Which solvable potential comes closest to a Molière-type screened nucleus?

In the continuum in three dimensions, H = −½∇² + V(r) in atomic units, with V(r) = −25(0.35e^(−r) + 0.55e^(−4r) + 0.1e^(−20r))/r. With n radial nodes, bound the levels (n = 0, ℓ = 0), (n = 0, ℓ = 1), (n = 1, ℓ = 1) and (n = 2, ℓ = 0) by pointwise comparison with solvable potentials. Errors, in brackets, are relative to the binding energy.

Bounds are rounded outwards (lower ones down, upper ones up). Errors and the gap come from the printed numbers.

Let U be V plus the centrifugal term. If U − W ≥ c everywhere, min–max puts each level above c plus W's level, and U − W ≤ c puts it below. Each c is proved in interval arithmetic, for rounded parameters. Only some of the forms tried are listed. On each side the last is the best, leaving aside any that barely improves on a simpler one. Errors are measured from the middle of the node count's interval.

For n = 0, ℓ = 0, U = −25(0.35e^(−r) + 0.55e^(−4r) + 0.1e^(−20r))/r, and a validated node count gives −224.68 < E < −224.67.
- The Coulomb form, W = ½[s(s − 1)/r² − b/r], has the level ½[−b²/(2n + 2s)²]. With s = 1 and b = 50: W = −25/r and U − W ≥ 0, tightest at r = ∞. Adding ½[−(50/2)²] ≈ −312.5 gives E ≥ −313 (39%).
- Kratzer, with s = 0.92 and b = 42.2: W = −0.0368/r² − 21.1/r and U − W ≥ −0.3, tightest at r ≈ 0.020 and ∞. Adding ½[−(42.2/1.84)²] ≈ −263.0 gives E ≥ −264 (18%).
- The Eckart form, W = ½[s(s − 1)α²/sinh²(αr) − bα coth(αr)], has the level ½[−b²/(2n + 2s)² − α²(n + s)²] if b > 2α(n + s)². With α = 5.8, s = 1 and b = 50: W = −145 coth(5.8r) and U − W ≥ 102.5, tightest at r ≈ 0.085. Adding ½[−(50/2)² − 5.8²] ≈ −329.32 gives E ≥ −226.9 (0.99%).
- Coulomb, with s = 1 and b = 48.7: W = −24.35/r and U − W ≤ 77.58, tightest at r ≈ 0.040. Adding ½[−(48.7/2)²] ≈ −296.46 gives E ≤ −218.8 (2.6%).
- Eckart, with α = 3.5, s = 1 and b = 49.1: W = −85.925 coth(3.5r) and U − W ≤ 86.6, tightest at r ≈ 0.038. Adding ½[−(49.1/2)² − 3.5²] ≈ −307.48 gives E ≤ −220.8 (1.7%).
- From above, the search found no gain from moving s away from 1 in the Coulomb form.
The gap is 2.7%. This is how far the two best curves lie from U:
r | 0.012 | 0.027 | 0.055 | 0.098 | 0.16
probability inside r | 2% | 15% | 50% | 85% | 98%
Eckart, below | 7.71 | 4.46 | 1.02 | 0.15 | 3.67
Eckart, above | 16.05 | 1.16 | 1.07 | 5.69 | 10.00

For n = 0, ℓ = 1, U = −25(0.35e^(−r) + 0.55e^(−4r) + 0.1e^(−20r))/r + 1/r², and a validated node count gives −20.104 < E < −20.103.
- Eckart, with α = 2.8, s = 1.93 and b = 42.1: W = 7.036008/sinh²(2.8r) − 58.94 coth(2.8r) and U − W ≥ 53.697, tightest at r ≈ 0.30. Adding ½[−(42.1/3.86)² − 5.404²] ≈ −74.080 gives E ≥ −20.39 (1.4%).
- Coulomb, with s = 2 and b = 39.9: W = 1/r² − 19.95/r and U − W ≤ 32.82, tightest at r ≈ 0.20. Adding ½[−(39.9/4)²] ≈ −49.75 gives E ≤ −16.9 (16%).
- Eckart, with α = 2.4, s = 2 and b = 43.7: W = 5.76/sinh²(2.4r) − 52.44 coth(2.4r) and U − W ≤ 52.56, tightest at r ≈ 0.17 and 4.8. Adding ½[−(43.7/4)² − 4.8²] ≈ −71.20 gives E ≤ −18.6 (7.5%).

For n = 1, ℓ = 1, U = −25(0.35e^(−r) + 0.55e^(−4r) + 0.1e^(−20r))/r + 1/r², and a validated node count gives −1.356 < E < −1.355.
- Eckart, with α = 1.8, s = 1.78 and b = 34.4: W = 2.249208/sinh²(1.8r) − 30.96 coth(1.8r) and U − W ≥ 29.961, tightest at r ≈ 0.94. Adding ½[−(34.4/5.56)² − 5.004²] ≈ −31.660 gives E ≥ −1.70 (25%).
- Eckart, with α = 1.6, s = 2 and b = 33.6: W = 2.56/sinh²(1.6r) − 26.88 coth(1.6r) and U − W ≤ 26.909, tightest at r ≈ 0.48 and 4.8. Adding ½[−(33.6/6)² − 4.8²] ≈ −27.200 gives E ≤ −0.29 (79%).

For n = 2, ℓ = 0, U = −25(0.35e^(−r) + 0.55e^(−4r) + 0.1e^(−20r))/r, and a validated node count gives −2.391 < E < −2.390.
- Eckart, with α = 2.1, s = 0.93 and b = 44.6: W = −0.1435455/sinh²(2.1r) − 46.83 coth(2.1r) and U − W ≥ 44.606, tightest at r ≈ 0.80. Adding ½[−(44.6/5.86)² − 6.153²] ≈ −47.893 gives E ≥ −3.29 (38%).
- Eckart, with α = 1.5, s = 1 and b = 33.2: W = −24.9 coth(1.5r) and U − W ≤ 24.9, tightest at r ≈ 0.47 and ∞. Adding ½[−(33.2/6)² − 4.5²] ≈ −25.434 gives E ≤ −0.53 (78%).

By these comparisons, the step from (n = 0, ℓ = 1) up to (n = 2, ℓ = 0) is between 15.3 and 19.9, which proves their order.